Zero-point isotope shift between ³⁵Cl¹⁶O and ³⁷Cl¹⁶O

The ²Π state of ³⁵Cl¹⁶O, not rotating and with electron spin ignored, is modelled in cm⁻¹ on the whole line by

H = −6.14407 d²/dx² + V, V = 28830y² − 400y³ + 1300y⁴ − 800y⁵, y = 1 − e⁻ˣ < 1.

Here x = 2(r − 1.583) for a bond length r in Å, and the reduced mass 10.9749 u gives the kinetic coefficient K = 6.14407. V was fitted to CCSD(T)/def2-TZVPP energies from 1.37 to 1.93 Å (rms error 1 cm⁻¹ about its unrounded minimum) and made to keep a single well outside that range; the rounded numbers define H.

For ³⁷Cl¹⁶O (reduced mass 11.1642 u) V is the same and K = 6.03989. With E(K) the lowest eigenvalue, bound Δ = E(6.14407) − E(6.03989), and the rms spread of r in ³⁵Cl¹⁶O. All claims are about this model, not about experiment.

Bounds, including derived ones and any figure marked "at least", are rounded outwards (lower ones down, upper ones up). Percentages of Δ come from the printed bounds, and ⟨V⟩ is the printed upper bound less the kinetic energy.

Sturm's theorem gives V ≥ 28807(y − 4×10⁻⁵)² − 0.04, a Morse curve, so at each K used below

E(K) ≥ 0.99996√(28807K) − K/4 − 0.04.

This is 419.111 for ³⁵Cl¹⁶O and 415.555 for ³⁷Cl¹⁶O. The state exp(−px − be⁻ˣ) has kinetic energy Kp/2. For ³⁵Cl¹⁶O, p = 68.09 and b = 68.6 give 209.17486 and ⟨V⟩ ≈ 210.34753, so E ≤ 419.52239, with energy variance 0.8423. For ³⁷Cl¹⁶O, p = 68.69 and b = 69.2 give 207.44002 and ⟨V⟩ ≈ 208.52184, so E ≤ 415.96186, with energy variance 0.8572. From V ≥ 28800y² − 1, the next levels are at least 1247.1 and 1236.6. Temple's inequality subtracts 0.8423/827.58 and 0.8572/820.64, leaving the lower bounds 419.52136 and 415.96081.

Subtracting gives 3.14 ≤ Δ ≤ 3.97 with the Morse bound. But H is linear in K, so E(K) is concave, and the slope Δ/0.10418 lies between those of chords reaching a distance h further out on either side, to fictitious masses. Errors in E are then multiplied by 0.10418/h, while curvature costs more as h grows. With h = 0.9, the Morse formula gives E(7.04407) ≥ 448.645 and E(5.13989) ≥ 383.451, so

(448.645 − 419.52239)/0.9 ≤ Δ/0.10418 ≤ (415.96186 − 383.451)/0.9, or 3.37 ≤ Δ ≤ 3.77.

The table repeats this with three grades of bound on E, each also calculated at the fictitious masses. The last multiplies the trial state by a sextic in y (6 ms per mass), which gives [419.5220540, 419.5220541] and [415.9614993, 415.9614994] for the two real ones.

Δ from | Morse | Temple | Temple, 7 functions
subtraction | [3.14, 3.97] | [3.5595, 3.5616] | [3.5605546, 3.5605548]
h = 3 | [3.1, 4.2] | [3.19, 4.19] | [3.19, 4.19]
h = 0.9 | [3.37, 3.77] | [3.42, 3.73] | [3.42, 3.73]
h = 0.2 | [3.29, 3.82] | [3.516, 3.607] | [3.516, 3.607]
h = 0.06 | [2.8, 4.3] | [3.534, 3.587] | [3.536, 3.585]
h = 0.01 | [−0.8, 7.9] | [3.532, 3.589] | [3.543, 3.578]

With the Morse bound, chords at h = 0.9 narrow the width from 23% of Δ to 11%. With Temple's, subtraction (0.059% of Δ) beats the best chords (1.5%, at h = 0.06). With 7 functions, subtraction (5.6×10⁻⁶% of Δ) beats the best chords (0.98%, at h = 0.01). The table's best ends give 3.5605546 ≤ Δ ≤ 3.5605548 cm⁻¹. The harmonic rule √28830·(√6.14407 − √6.03989) = 3.58345 is too high by at least 0.022; less the Morse term 0.10418/4 it is 3.55741, too low by at least 0.0031.

The slope dE/dK is ⟨−d²/dx²⟩. Chords to K = 6.14407 ± 0.006, with 11 functions, put it between 34.0221 and 34.0389, so Heisenberg's inequality gives Var x ≥ 1/(4·34.0389). In the other direction, the sum rule Σₙ(Eₙ − E₀)|x₀ₙ|² = 6.14407 gives Var x ≤ 6.14407/(E₁ − E₀). From V ≥ 28800y² − 1, E₂ ≥ 2063, and Lehmann's method with 10 functions proves E₁ − E₀ ≥ 830.003. Dividing by the scale 2 Å⁻¹, the rms spread of r in ³⁵Cl¹⁶O lies in [4.285, 4.302] pm. A grid solution has 4.294 pm, with 0.76% of the sum rule beyond n = 1 (both uncertified). The harmonic value 4.2718 pm is too low by at least 0.013 pm.

Gaps and ratios use the printed bounds unless stated. Intermediate decimals and uncertified values are each rounded from full precision.